The lowest energy per electron in the attractive Hubbard model on a two-dimensional net with 14-rings and five sites per cell

Spin-½ electrons move on an infinite two-dimensional lattice with sites A, B, C, D and E in each cell. Each cell's bonds, with the far end's cell offset in brackets, are of four types:
  α: A–C, A–C(0,1)
  β: B–D, D–E
  γ: C–D
  δ: E–B(1,1)
Coordination numbers are 2 for A, B and E, and 3 for C and D.

  H = −Σ_bonds t T_ij + Σ_sites U d_i,

with T_ij = Σ_σ (c†_iσ c_jσ + h.c.), n_i = n_i↑ + n_i↓ and d_i = n_i↑ n_i↓. Here t = 1 and U = −4. What is the least x = x_c for which H + xN ≥ 0 at every electron number N? Then −x_c is the infimum of the energy per electron.

Bounds are rounded outwards (lower ones down, upper ones up), and Lanczos's values of Δ up. Percentages come from the printed bounds.

A lower bound on x_c. A pair of energy Δ shows that x_c ≥ −Δ/2. At wave vector k the one-electron levels solve ε⁵ − (6 + 2 cos k₂)ε³ + (2 cos(k₁ + k₂))ε² + (7 + 6 cos k₂)ε − 2 cos k₁ − 4 cos(k₁ + k₂) − 2 cos(k₁ + 2k₂) = 0. Apply 2 c†_A↑ c†_A↓ + c†_B↑ c†_B↓ + 3 c†_C↑ c†_C↓ + 2 c†_D↑ c†_D↓ + c†_E↑ c†_E↓, summed over the cells R with phase exp(ik·R) at k = (0, 0), to the empty lattice. Lanczos's recursion from this state has the diagonal elements −4, 0, −15/1462, ≈−0.041570, ≈−0.084925 and squared couplings 194/19, 11696/1843, ≈5.9410, ≈5.9980. Numbers marked ≈ are rounded from exact fractions, which the later steps use. Two vectors give Δ = −2 − √(4 + 194/19) ≤ −5.7696, and further ones −6.0448, −6.1011 and −6.1146.
A larger basis has every configuration, up to translation, that H reaches in a few steps from a pair within one site. With 149 of them, the lowest Δ is about −6.120 at k = (0, 0), −6.002 at (0, π/2), −5.855 at (0, π), −6.005 at (2π/3, −2π/3), −5.934 at (2π/3, 2π/3), −6.082 at (π, 0) and −5.978 at (π, π). At k = (0, 0) the proved bounds are:
steps | configurations | x_c is at least
1 | 17 | 2.8874
2 | 35 | 3.0251
3 | 61 | 3.0524
4 | 97 | 3.0584
6 | 225 | 3.0601
9 | 549 | 3.0603
Going on to 847 configurations adds nothing at this precision.
One electron at k = (0, 0) has energy at most −2.4860, so x_c ≥ 2.486, which is no better.

An upper bound. Spread the terms of one cell of H + xN over equivalent places in a cluster operator h, or in several (I, II, …). The whole is then a positive sum of symmetric copies of these, so if the empty state is lowest in each, it is an exact ground state. The table has the least x for which this was proved, with each type of term's total shared equally and with the shares optimized. In equal sharing, each of several clusters counts once for every symmetric copy that it has per cell. The equivalent sites are B ~ E. Sites are named by position, so B10 is site B of cell (1,0).
row | sites | bonds | equal weights | optimized | excess over 3.0603 | seconds
(a) | C00 D00; E00 B11; B00 D00; A00 C00 | 1γ; 1δ; 1β; 1α | 4.163 | 3.646 | 19% | <0.1
(b) | B00 C00 D00; A00 C00 D00; D00 E00 B11 | 1β 1γ; 1α 1γ; 1β 1δ | 4.145 | 3.435 | 12% | 0.1
(c) | D00 E00 B11; A00 C00 D00 | 1β 1δ; 1α 1γ | 4.095 | 3.467 | 13% | <0.1
(d) | A00 B00 C00 D00; C00 D00 E00 B11 | 1α 1β 1γ; 1β 1γ 1δ | 3.780 | 3.408 | 11% | 0.2
(e) | C00 D00 E00 B11; A00 A01 C01 D01 | 1β 1γ 1δ; 2α 1γ | 4.559 | 3.310 | 8.2% | 0.1
(f) | A00 C00 D00 E00 B11 | 1α 1β 1γ 1δ | 3.532 | 3.396 | 11% | <0.1
(g) | A00 A01 C01 D01 E01 B12 | 2α 1β 1γ 1δ | 3.500 | 3.260 | 6.5% | 0.2
(h) | A00 A01 B01 C01 D01 E01 B12 | 2α 2β 1γ 1δ | 3.285 | 3.239 | 5.8% | 0.6
(i) | E00 A10 A11 B11 C11 D11 E11 B22 | 2α 2β 1γ 2δ | 3.360 | 3.231 | 5.6% | 3

Row (a), with sites numbered from 1 as listed, has bonds γ 12 in I, δ 12 in II, β 12 in III and α 12 in IV. At x = 3.65, take
  h on I = −T_12 − 1.333 d_1 − 3.764 d_2 + 1.217 n_1 + 2.432 n_2.
  h on II = −T_12 − 1.569(d_1 + d_2)/2 + 2.435(n_1 + n_2)/2.
  h on III = −2 T_12 − 6.431 d_1 − 0.236 d_2 + 4.865 n_1 + 1.218 n_2.
  h on IV = −2 T_12 − 4 d_1 − 2.667 d_2 + 3.65 n_1 + 2.433 n_2.
With 1, 2, … electrons the lowest levels are all positive: about 0.65, 0.003, 1.75, 2.20 on I; 0.22, 0.005, 1.87, 3.30 on II; 0.34, 0.006, 3.42, 5.50 on III; 0.95, 0.006, 3.79, 5.50 on IV. So x_c ≤ 3.65. The table's 3.646 has a separate certificate, not shown, with less rounded coefficients.

Row (b) has bonds β 13, γ 23 in I, α 12, γ 23 in II and β 12, δ 23 in III. At x = 3.44, take
  h on I = −1.489 T_13 − 0.585 T_23 − 3.684 d_1 + 0.162 d_2 − 4.491 d_3 + 3.011 n_1 + 0.141 n_2 + 3.212 n_3.
  h on II = −2 T_12 − 0.415 T_23 − 4 d_1 − 4.162 d_2 + 0.334 d_3 + 3.44 n_1 + 3.299 n_2 + 0.083 n_3.
  h on III = −0.511 T_12 − T_23 − 3.152 d_2 − 1.164 d_3 + 0.157 d_1 + 2.651 n_2 + 1.218 n_3 + 0.145 n_1.
The levels are all positive: about 0.003, 0.005, 0.52, 0.90, 3.88, 4.72 on I; 0.002, 0.007, 0.20, 0.65, 4.44, 5.82 on II; 0.002, 0.005, 0.37, 0.68, 2.89, 3.87 on III. So x_c ≤ 3.44. The table's 3.435 has a separate certificate.

Row (e) has bonds β 23, γ 12, δ 34 in I and α 13 23, γ 34 in II. At x = 3.31, take
  h on I = −2 T_23 − 0.525 T_12 − T_34 − 7.073 d_3 − 0.927 d_4 + 0.238 d_1 − 3.828 d_2 + 5.68 n_3 + 0.94 n_4 + 0.131 n_1 + 2.982 n_2.
  h on II = −2(T_13 + T_23)/2 − 0.475 T_34 − 4(d_1 + d_2)/2 − 4.238 d_3 − 0.172 d_4 + 3.31(n_1 + n_2)/2 + 3.179 n_3 + 0.328 n_4.
The levels are all positive: about 0.0007, 0.002, 0.28, 0.52, 1.33, 1.86, 6.49, 7.88 on I; 0.19, 0.0006, 0.41, 0.61, 1.61, 1.76, 4.34, 5.22 on II. So x_c ≤ 3.31.

Row (g) has bonds α 13 23, β 45, γ 34, δ 56. At x = 3.26, take
  h = −2(T_13 + T_23)/2 − 2 T_45 − T_34 − T_56 − 4(d_1 + d_2)/2 − 8.23 d_5 + 0.23 d_6 − 4 d_3 − 4 d_4 + 3.26(n_1 + n_2)/2 + 6.139 n_5 + 0.381 n_6 + 3.26 n_3 + 3.26 n_4.
The levels are all positive: about 0.15, 0.0005, 0.19, 0.42, 1.18, 1.55, 2.26, 2.81, 5.62, 6.72, 11.03, 12.60. So x_c ≤ 3.26.

Row (i) is best, and equal weights reach only 3.285. Result: 3.0603 ≤ x_c ≤ 3.231. So no larger complex can lie more than 0.1707 per electron below the best of the trial states. The upper bound comes from row (i), by a separate certificate that is not shown.